Sharing out the kinetic energy in Li₂H₂⁷⁺ as a kite

Nuclei 1,2 (charge 1) are at height z = 0, 0.3 from the z axis, at azimuths 0° and 180°; nucleus 3 (charge 3) is at (0,0,0.84); nucleus 4 (charge 3) is at (0,0,−0.48). They are held fixed. An electron in ℝ³, at distances r₁, …, r₄ from them, has H = −½Δ − 1/r₁ − 1/r₂ − 3/r₃ − 3/r₄ in atomic units. How well do fragments of fewer than 4 nuclei bound its ground energy E from below?

Bounds are rounded outwards (lower ones down, upper ones up). Gaps, and the percentages of them closed, come from the printed bounds.

The point group C₂v makes the sites within {1,2} equivalent. The distances are
site | to 1 | to 2 | to 3 | to 4
1 | 0 | 0.6 | 0.892 | 0.566
3 | 0.892 | 0.892 | 0 | 1.32
4 | 0.566 | 0.566 | 1.32 | 0

If H is an average of Hamiltonians with charges on fewer sites, E is at least the average of their ground energies, since H's ground state is a trial state for each of these fragments. If each fragment's weight is shared among its images under C₂v, it's enough to match the total charges 2 on {1,2}, 3 on {3} and 3 on {4}. Single atoms do best with charge 8 each and the weights 1/4, 3/8 and 3/8, which gives E ≥ −32. For more sites, a search with linear programs picks weights, and charges in steps of 0.5. Pairs are certified in spheroidal coordinates, larger fragments by Birman–Schwinger.

With nearest-neighbour pairs:
−½Δ − 4/r₁ − 6/r₃ (sites 0.892 apart) ≥ −22.55, weight 1/2
−½Δ − 6/r₄ ≥ −18, weight 1/2
The charges add up: (1/2)(4) = 2 on {1,2}; (1/2)(6) = 3 on {3}; (1/2)(6) = 3 on {4}. So E ≥ −(1/2)(22.55) − (1/2)(18) ≥ −20.28.

With all pairs:
−½Δ − 4/r₁ − 4/r₂ (sites 0.6 apart) ≥ −16.22, weight 1/4
−½Δ − 4/r₃ − 4/r₄ (sites 1.32 apart) ≥ −11.36, weight 3/4
The charges add up: (1/4)(8) = 2 on {1,2}; (3/4)(4) = 3 on {3}; (3/4)(4) = 3 on {4}. So E ≥ −(1/4)(16.22) − (3/4)(11.36) ≥ −12.58.

With triples:
−½Δ − 2/r₁ − 3/r₃ − 3/r₄ (sites 0.892, 0.566, 1.32 apart) ≥ −11.01, weight 1
Its images average to H, so E ≥ −11.01.

All 4 nuclei together, with 14 Sturmian shells each, give −10.736 ≤ E ≤ −10.712 in 2.1 s. Gaps are measured from −10.712.
fragments | site sets tried | lower | gap/(−E) | previous gap closed | added time
atoms | 3 | −32 | 199% | – | –
nearest-neighbour pairs | 2 | −20.28 | 89% | 55% | 0.3 s
all pairs | 4 | −12.58 | 17% | 80% | 0.3 s
triples | 3 | −11.01 | 2.8% | 84% | 12 s

By weight, the chosen pairs are 1.14 apart, against 0.806 over all 6 pairs. Searching again without one pair and its equivalents takes −12.58 to −20.28 for {3,4} and −13.18 for {1,2}. The pair bound lets each fragment choose its own state, with these uncertified moments:
state | ⟨−½Δ⟩ | ⟨1/r⟩ at 1,2 | ⟨1/r⟩ at 3 | ⟨1/r⟩ at 4
{1,2}, charges 4, 4 | 8.56 | 3.10 | – | –
{3,4}, charges 4, 4 | 7.13 | – | 2.31 | 2.31
all 4 | 4.6 | 1.96 | 1.18 | 2.61
On average they pay 7.49 of kinetic energy for 20.1 of attraction, where the real state pays 4.6 for 15.3.

The nuclei repel by at least 25.81, so the −20.28 from nearest-neighbour pairs, unlike the atoms' bound, puts this geometry above −4.5, the energy of Li²⁺ and 3 distant bare nuclei.